A ladder of bounds on the lowest ¹Σ⁺, ³Σ⁺ and ³Π levels of BeLiHe⁷⁺ (line, R = 0.8 bohr)

Two electrons move in the continuum around fixed nuclei: Li, Be and He lie on a line in that order, with spacing R, where R = 0.8. In atomic units Ĥ = h₁ + h₂ + 1/r₁₂, with h = −∇²/2 − 3/r_Li − 4/r_Be − 2/r_He. Energies omit the nuclear repulsion, 8/0.8 + 12/0.8 + 6/1.6 = 28.75. The point group is C∞v, of whose rotations about the z axis only multiples of 45° are used to sort the states. In each of the sectors ¹Σ⁺ (totally symmetric), ³Σ⁺ and ³Π (transforming like x), the levels are E₀ ≤ E₁ ≤ …, with each multiplet counted once. Enclose E₀.

Bounds are rounded outwards (lower ones and ρ down, upper ones up). Percentage gaps come from the printed numbers.

The simplest bound unites the centres. With the hydrogen-like g_A = −∇²/2 − 9/r_A, h = (1/3)g_Li + (4/9)g_Be + (2/9)g_He, so dropping the repulsion and filling each g's shells gives at least −81 for singlets (1s²) and −50.625 for triplets (1s 2s). The states of h below −1.96 are counted by the eigenvalues above 1 of its Birman–Schwinger kernel. Expanding that in 1950 Sturmians, with a bound on the rest, shows that eigenvalue number 31 is at most 0.977, so there are only 30: 10×σ + 6×π + 3×δ + φ. Gaussian orbitals |i⟩ approximate those, and 5×σ + 3×π + δ more allow for correlation. Bounds on their residuals prove h ≥ Σ eᵢ|i⟩⟨i| − 1.96(1 − P), where P projects on all 43. These are the main ones used below, with their radius about the centre of charge, their mean inverse distance from each kind of centre (which shows where they sit) and their e:

orbital | √⟨r²⟩ | ⟨1/r_Li⟩ | ⟨1/r_Be⟩ | ⟨1/r_He⟩ | e
1σ | 0.447 | 1.44 | 3.88 | 1.21 | −14.386
2σ | 0.813 | 2.91 | 1.56 | 0.96 | −9.931
3σ | 1.03 | 0.96 | 1.57 | 2.26 | −7.334
1π | 0.936 | 1.06 | 1.38 | 0.91 | −6.545
4σ | 1.3 | 1.01 | 1.03 | 0.87 | −4.996
2π | 1.4 | 0.92 | 0.89 | 0.87 | −4.369
5σ | 1.7 | 1.02 | 0.85 | 0.62 | −4.169
3π | 1.9 | 0.62 | 0.75 | 0.59 | −3.416
4π | 2.0 | 0.62 | 0.59 | 0.63 | −2.670

¹Σ⁺ has 15·16/2 (σ⊗σ) + 9·10/2 (π⊗π) + 4·5/2 (δ⊗δ) + 1·2/2 (φ⊗φ) = 176 configurations. ³Σ⁺ has 15·14/2 (σ⊗σ) + 9·8/2 (π⊗π) + 4·3/2 (δ⊗δ) = 147 configurations. ³Π has 15·9 (σ⊗π) + 9·4 (π⊗δ) + 4·1 (δ⊗φ) = 175 configurations. Without repulsion a configuration has its bare energy, the sum of its e. A state with an electron outside P is only known to lie above −14.386 − 1.96 = −16.346, a ceiling on every bound from these orbitals. Bazley's projection restores part of the repulsion: by Cauchy–Schwarz, 1/r₁₂ is at least the operator that is (Q r₁₂ Q)⁻¹ on a set Q of configurations and 0 elsewhere, so that replacement lowers every level.

Alone in Q, a configuration is lifted by 1/⟨r₁₂⟩, which is less than its true ⟨1/r₁₂⟩, while the others stay at their bare energies. The lowest few are:

sector | configuration | bare | ⟨r₁₂⟩ | bare + 1/⟨r₁₂⟩ | ⟨1/r₁₂⟩
¹Σ⁺ | (1σ)² | −14.386 − 14.386 = −28.772 | 0.5647 | −27.00 | 2.42
¹Σ⁺ | 1σ 2σ | −14.386 − 9.931 = −24.317 | 0.7812 | −23.04 | 1.70
¹Σ⁺ | 1σ 3σ | −14.386 − 7.334 = −21.720 | 0.9988 | −20.72 | 1.44
¹Σ⁺ | (2σ)² | −9.931 − 9.931 = −19.862 | 0.8451 | −18.68 | 1.76
³Σ⁺ | 1σ 2σ | −14.386 − 9.931 = −24.317 | 0.9660 | −23.28 | 1.18
³Σ⁺ | 1σ 3σ | −14.386 − 7.334 = −21.720 | 1.050 | −20.77 | 1.10
³Σ⁺ | 1σ 4σ | −14.386 − 4.996 = −19.382 | 1.267 | −18.59 | 0.916
³Σ⁺ | 1σ 5σ | −14.386 − 4.169 = −18.555 | 1.635 | −17.94 | 0.750
³Π | 1σ 1π | −14.386 − 6.545 = −20.931 | 1.008 | −19.94 | 1.17
³Π | 1σ 2π | −14.386 − 4.369 = −18.755 | 1.337 | −18.01 | 0.871
³Π | 1σ 3π | −14.386 − 3.416 = −17.802 | 1.873 | −17.27 | 0.675
³Π | 1σ 4π | −14.386 − 2.670 = −17.056 | 1.939 | −16.54 | 0.592

With Q made of all configurations of the lowest orbitals (42 s in all), each sector's first two levels are bounded as follows:

orbitals | size of Q in ¹Σ⁺ | E₀ ≥ | E₁ ≥ | size of Q in ³Σ⁺ | E₀ ≥ | E₁ ≥ | size of Q in ³Π | E₀ ≥ | E₁ ≥
1 | 1 | −27.002 | −24.317 | 0 | −24.317 | −21.720 | 0 | −20.931 | −18.755
2 | 3 | −26.955 | −22.982 | 1 | −23.282 | −21.720 | 0 | −20.931 | −18.755
3 | 6 | −26.884 | −22.976 | 3 | −23.254 | −20.760 | 0 | −20.931 | −18.755
5 | 7 | −26.872 | −22.976 | 3 | −23.254 | −20.760 | 3 | −19.931 | −18.755
8 | 13 | −26.859 | −22.960 | 7 | −23.252 | −20.757 | 8 | −19.919 | −18.005
13 | 22 | −26.847 | −22.917 | 13 | −23.231 | −20.751 | 18 | −19.884 | −18.001
18 | 47 | −26.829 | −22.909 | 34 | −23.225 | −20.727 | 36 | −19.882 | −17.997
30 | 83 | −26.818 | −22.895 | 63 | −23.218 | −20.719 | 81 | −19.871 | −17.972
36 | 121 | −26.800 | −22.858 | 97 | −23.205 | −20.704 | 123 | −19.866 | −17.941
43 | 176 | −26.665 | −22.771 | 147 | −23.171 | −20.663 | 175 | −19.819 | −17.935

For a normalized ψ of K symmetrized correlated Gaussians, λ = ⟨Ĥ⟩ is an upper bound and r = (Ĥ − λ)ψ is the residual. If λ < ρ ≤ E₁, then (Ĥ − E₀)(Ĥ − ρ) ≥ 0, which gives Temple's E₀ ≥ λ − ‖r‖²/(ρ − λ). Even with half its kinetic energy, h is certified to stay above −24. So with T the electrons' kinetic energy and any s > 0, Ĥ + c ≥ (T + s)/2 for c = 48 + s/2. Dividing the product by Ĥ + c discounts the residual's short wavelengths, and gives the weighted bound E₀ ≥ λ − μ(ρ + c)/(ρ − λ) for a certified μ ≥ 2⟨r|(T + s)⁻¹|r⟩. Both norms are rounded up far enough to cover the rounding of λ.

¹Σ⁺ has ρ = −22.771, s = 10 and c = 53:

K | λ | ‖r‖² | μ | Temple's bound | weighted bound | seconds
4 | −26.215 | 85.8 | 0.461 | −51.2 | −30.262 | 0.2
8 | −26.407 | 64.4 | 0.202 | −44.2 | −28.087 | 0.5
16 | −26.480 | 43.4 | 0.0577 | −38.2 | −26.951 | 1.1
32 | −26.5017 | 18.5 | 0.00981 | −31.47 | −26.5812 | 2.3
64 | −26.5052 | 7.94 | 0.00127 | −28.64 | −26.5155 | 5.9
128 | −26.505681 | 3.38 | 9.47×10⁻⁵ | −27.411 | −26.506448 | 16
256 | −26.5057133 | 1.29 | 1.04×10⁻⁵ | −26.852 | −26.5057975 | 53

In the last row ρ − λ = 3.7347133, so the weighted bound subtracts 1.04×10⁻⁵·30.229/3.7347133 ≤ 0.0000842.

³Σ⁺ has ρ = −20.663, s = 10 and c = 53:

K | λ | ‖r‖² | μ | Temple's bound | weighted bound | seconds
4 | −22.748 | 82.7 | 0.520 | −62.5 | −30.813 | 0.2
8 | −22.987 | 68.5 | 0.291 | −52.5 | −27.037 | 0.4
16 | −23.109 | 45.0 | 0.0799 | −41.6 | −24.166 | 1
32 | −23.140 | 22.5 | 0.0133 | −32.23 | −23.314 | 2.2
64 | −23.1453 | 9.60 | 0.00170 | −27.02 | −23.1675 | 4.8
128 | −23.14593 | 3.51 | 0.000152 | −24.56 | −23.14791 | 15
256 | −23.145982 | 1.25 | 1.61×10⁻⁵ | −23.650 | −23.146192 | 53

In the last row ρ − λ = 2.482982, so the weighted bound subtracts 1.61×10⁻⁵·32.337/2.482982 ≤ 0.000210.

³Π has ρ = −17.935, s = 10 and c = 53 (its Gaussians also reach ³Φ, which Bazley's bound puts above −16.346):

K | λ | ‖r‖² | μ | Temple's bound | weighted bound | seconds
4 | −19.577 | 52.1 | 0.296 | −51.4 | −25.899 | 0.3
8 | −19.733 | 34.9 | 0.119 | −39.2 | −22.054 | 0.7
16 | −19.782 | 18.5 | 0.0323 | −29.8 | −20.396 | 1.6
32 | −19.796 | 11.1 | 0.00606 | −25.77 | −19.911 | 3.8
64 | −19.7992 | 5.08 | 0.00128 | −22.53 | −19.8233 | 8.9
128 | −19.79964 | 2.28 | 0.000214 | −21.03 | −19.80367 | 26
256 | −19.799717 | 1.87 | 4.92×10⁻⁵ | −20.81 | −19.800643 | 92

In the last row ρ − λ = 1.864717, so the weighted bound subtracts 4.92×10⁻⁵·35.065/1.864717 ≤ 0.000926.

Here are the lower bounds together. In brackets is each one's gap to the best upper bound, relative to the ionization energy (the ion's ground energy, from a separate trial function, less this level's upper bound: −14.382 + 26.505 = 12.123 for ¹Σ⁺, −14.382 + 23.145 = 8.763 for ³Σ⁺, −14.382 + 19.799 = 5.417 for ³Π).

method | ¹Σ⁺ | ³Σ⁺ | ³Π
united centres | −81 (450%) | −50.625 (314%) | −50.625 (569%)
bare | −28.772 (19%) | −24.317 (13%) | −20.931 (21%)
Bazley, one configuration | −27.002 (4.1%) | −23.282 (1.6%) | −19.940 (2.6%)
Bazley, 43 orbitals | −26.665 (1.3%) | −23.171 (0.29%) | −19.819 (0.36%)
Temple | −26.852 (2.9%) | −23.650 (5.8%) | −20.81 (19%)
weighted | −26.5057975 (0.00069%) | −23.146192 (0.0024%) | −19.800643 (0.017%)
E₀ ∈ | [−26.5057975, −26.5057133] | [−23.146192, −23.145982] | [−19.800643, −19.799717]

³Σ⁺ − ¹Σ⁺ is in [3.3595213, 3.3598155], and the first row whose bound on ³Σ⁺ proves that order is "bare". ³Π − ¹Σ⁺ is in [6.7050703, 6.7060805], and the first row whose bound on ³Π proves that order is "bare". Adding 28.75 for the centres puts ¹Σ⁺ above 2.244, at least 15.841 above separated ground-state Be²⁺ + Li³⁺ + He²⁺ (at most −(4 − 5/16)² ≤ −13.597, by a screened 1s² trial function). Adding 28.75 for the centres puts ³Σ⁺ above 5.603, at least 18.103 above separated ground-state Be³⁺ + Li²⁺ + He²⁺ (−8 − 9/2 = −12.5). The lowest triplet is ³Σ⁺, as the same methods give ³Π ≥ −19.800643, ³Δ ≥ −17.399 and at least −16.346 in every other sector. The last trial functions have these means, which are not bounds (Σ runs over the electrons, and equivalent centres are averaged):

state | kinetic energy | r₁₂ | 1/r₁₂ | Σ1/r_Li | Σ1/r_Be | Σ1/r_He
¹Σ⁺ | 13.690 | 0.639 | 2.104 | 3.033 | 7.105 | 2.391
³Σ⁺ | 14.314 | 1.00 | 1.138 | 4.312 | 5.322 | 2.187
³Π | 11.055 | 1.08 | 1.088 | 2.473 | 5.085 | 2.093